The mixture A₄B₄C₃ in a three-dimensional trap, with Gaussian forces

Four bosons A of mass 2, four bosons B of mass 3 and three bosons C of mass 2 move in ℝ³, each with p²/2m + ½mx² (ħ = ω = 1). A pair at distance r has V = exp(−r²/4) for AA, V = −exp(−r²/4) for AB, V = −2 exp(−r²/4) for AC, V = −exp(−r²/4) for BB, V = −exp(−r²/4) for BC and V = 0.5 exp(−r²/4) for CC. E is the ground-state energy.

Bounds, including those on the pairs' levels, are rounded outwards (lower ones down, upper ones up). The gap and percentages come from the printed numbers.

The total mass is 8 + 12 + 6 = 26. Post's identity makes H − 3/2 a sum of pair terms ½wp² + ½kr² + V, with k = mm′/26 and w = (m + m′)²/(26mm′). Bazley's projection certifies their levels.
pair | number | k | w | √(wk) | first order | level ≥
AA | 6 | 2/13 | 2/13 | 0.15385 | 0.2308 + 0.7155 | 0.7827
AB | 16 | 3/13 | 25/156 | 0.1923 | 0.2885 − 0.7529 | −0.5116
AC | 12 | 2/13 | 2/13 | 0.15385 | 0.2308 − 1.4311 | −1.3993
BB | 6 | 9/26 | 2/13 | 0.2308 | 0.3462 − 0.7936 | −0.4793
BC | 12 | 3/13 | 25/156 | 0.1923 | 0.2885 − 0.7529 | −0.5116
CC | 3 | 2/13 | 2/13 | 0.15385 | 0.2308 + 0.3578 | 0.5547
So E ≥ 1.5 + 6 × 0.7827 − 16 × 0.5116 − 12 × 1.3993 − 6 × 0.4793 − 12 × 0.5116 + 3 × 0.5547 = −26.1319.

The internal kinetic energy of A₄, B₄ and C₃ can be reshared, since any normalized mix of pᵢ − P/N, pⱼ − P′/N′ and two species' relative momentum is conjugate to r, with P and P′ their total momenta. A share s from N bosons of total mass M gives like pairs w = 4s/M, and n unlike pairs √w = Σ√(s(N − 1)²/Mn) + √((M + M′)²/26MM′n). A gives 0.029 (was 4/13) to AA, 0.462 (was 6/13) to AB and 0.509 (was 3/13) to AC; B gives 0.336 (was 4/13) to AB, 0.411 (was 6/13) to BB and 0.253 (was 3/13) to BC; C gives 0.589 (was 4/13) to AC, 0.404 (was 6/13) to BC and 0.007 (was 3/13) to CC (1.1 s to optimize).
pair | w, rounded down | √(wk) | first order | level ≥
AA | 0.029 × 1/2 ≥ 0.014500 | 0.04723 | 0.0708 + 0.8950 | 0.7060
AB | [√(0.462 × 9/128) + √(0.336 × 3/64) + √(25/2496)]² ≥ 0.16468 | 0.1949 | 0.2924 − 0.7502 | −0.5052
AC | [√(0.509 × 3/32) + √(0.589 × 1/18) + √(49/3744)]² ≥ 0.26392 | 0.2015 | 0.3023 − 1.3077 | −1.2259
BB | 0.411 × 1/3 ≥ 0.13700 | 0.2178 | 0.3267 − 0.8032 | −0.5076
BC | [√(0.253 × 1/16) + √(0.404 × 1/18) + √(3/208)]² ≥ 0.15654 | 0.19006 | 0.2851 − 0.7551 | −0.5170
CC | 0.007 × 2/3 ≥ 0.0046666 | 0.02679 | 0.0402 + 0.4690 | 0.4697
Now E ≥ 1.5 + 6 × 0.7060 − 16 × 0.5052 − 12 × 1.2259 − 6 × 0.5076 − 12 × 0.5170 + 3 × 0.4697 = −24.8985.

From above take exp(−½Σar²), with a = 0.076 for AA, 0.37 for AB, 0.37 for AC, 0.51 for BB, 0.37 for BC and 0.14 for CC. A pair has ⟨r²⟩ = (3/2)R and ⟨exp(−r²/4)⟩ = (1 + R/4)^(−3/2), where R is its resistance in a network of conductances a. Modes within A have stiffness 4 × 0.076 + 4 × 0.37 + 3 × 0.37 = 2.894, within B have stiffness 4 × 0.37 + 4 × 0.51 + 3 × 0.37 = 4.63 and within C have stiffness 4 × 0.37 + 4 × 0.37 + 3 × 0.14 = 3.38. Energies are rounded up.
pair | R | (3/4)a(1/m + 1/m′) | (3/4)kR | ⟨V⟩ | all such pairs
AA | 2/2.894 ≈ 0.6911 | 0.0570 | 0.0798 | 0.7874 | 5.5452
AB | (3/4)/2.894 + (3/4)/4.63 + 1/8.140 ≈ 0.5440 | 0.2313 | 0.0942 | −0.8259 | −8.0064
AC | (3/4)/2.894 + (2/3)/3.38 + 1/6.977 ≈ 0.59972 | 0.2775 | 0.0692 | −1.6218 | −15.3012
BB | 2/4.63 ≈ 0.4320 | 0.2550 | 0.1122 | −0.8574 | −2.9412
BC | (3/4)/4.63 + (2/3)/3.38 + 1/6.977 ≈ 0.5026 | 0.2313 | 0.0870 | −0.8373 | −6.2280
CC | 2/3.38 ≈ 0.5917 | 0.1050 | 0.0683 | 0.4066 | 1.7397
With the centre of mass, E ≤ −23.6919.

So −24.8985 ≤ E ≤ −23.6919. The gap 1.2066 is 2.2% of the trial state's Σ|⟨V⟩| = 53.8, and resharing closed 51% of Post's. Gaussians of the unrounded widths overshoot the reshared levels by totals of 1.0616 for AA, 0.0087 for AB, 0.0402 for AC, 0.0016 for BB, 0.0038 for BC and 0.0334 for CC, leaving 0.0573 for the trial state's extra kinetic energy and rounding. Attraction wins, as E is below the free 16.5. Without the trap this state has internal energy −29.930 or less, so some of the atoms bind by themselves.

Changing only AB gives:
V for AB | A's share to AB | Post | reshared | upper
exp(−r²/4) | 0.049 | −2.974 | −0.603 | 1.613
−0.5 exp(−r²/4) | 0.373 | −19.576 | −18.306 | −17.140
−2 exp(−r²/4) | 0.586 | −39.774 | −38.381 | −37.094